Barta's bound for the Heisenberg model on a 10-site fragment of the body-centred cubic lattice

For 10 spins 1/2, H = Σ Sᵢ·Sⱼ over 16 bonds: 1–4, 1–6, 2–4, 2–5, 2–6, 2–7, 3–5, 3–7, 4–8, 4–9, 5–9, 5–10, 6–8, 6–9, 7–9, 7–10. Bound the lowest energy E with total Sᶻ = 1, and the step from E to the lowest energy with Sᶻ = 2.

Bounds are rounded outwards (lower ones down, upper ones up) unless marked “about”. Errors and the step's range come from the printed bounds.

Rotating the sublattice {4,5,6,7} by π about z (Marshall) makes every exchange element −1/2, so E ≥ min Hψ/ψ for any ψ > 0 on the 210 configurations with 4 spins down. By Lieb–Mattis the ground state has spin (6 − 4)/2 = 1, so E is its energy. If a counts antiparallel bonds, ψ = 1 has Hψ/ψ = 4 − a. As a is at most 16 and averages 16×2×4×6/(10×9) = 128/15, −12 ≤ E ≤ −4.533.

Take ψ = tᵃ with t = 1.27. Exchanging an antiparallel bond's spins adds −½t^(the change in a) to the diagonal energy. The worst configuration at each a:
a | configurations | down spins of the worst | Hψ/ψ
16 | 1 | {4,5,6,7} | −4 − ½(8t⁻⁴ + 8t⁻⁶) ≥ −6.491
12 | 16 | {1,5,7,8} | −2 − ½(4 + 4t⁻² + 4t⁻⁴) ≥ −6.009
10 | 48 | {2,4,5,6} | −1 − ½(t⁶ + 2 + 7t⁻²) ≥ −6.268
8 | 119 | {2,4,5,9} | −½(8t²) ≥ −6.452
6 | 24 | {1,3,4,8} | 1 − ½(2t⁴ + 4t²) ≥ −4.828
4 | 2 | {1,4,6,8} | 2 − ½(4t²) ≥ −1.226
So E ≥ −6.491. Raising t worsens the row a = 8, and lowering it a = 16. Numerically, those values of a hold 16% and 36% of the true state's weight.

For comparison, H is the sum of the stars of 4 bonds around {4,5,6,7}, with the minima −(4 + 2)/4, so E ≥ −4×1.5 = −6.

The eigenvector certifies −5.83022 ≤ E ≤ −5.83021. Barta's and Rayleigh's bounds, each optimized, with parameters counted after symmetry and errors relative to that upper end:
  tᵃ (1 parameter): −6.473 (11%) and −5.519 (5.3%)
  a factor per bond and site (4 parameters): −6.053 (3.8%) and −5.727 (1.8%)
  + pairs at distance 2 (8 parameters): −5.937 (1.8%) and −5.816 (0.24%)
  + all pairs (8 parameters): −5.937 (1.8%) and −5.816 (0.24%)
Rayleigh's best t is about 1.359, and at its unrounded value Barta's bound is about −7.4.

With 3 spins down, such functions give [−4.496, −4.4014]. So by them alone the step lies between −4.496 + 5.816 = 1.32 and −4.4014 + 5.937 = 1.5356. That sector's eigenvector certifies [−4.40527, −4.40526], and the two eigenvectors narrow the difference to [1.42494, 1.42496].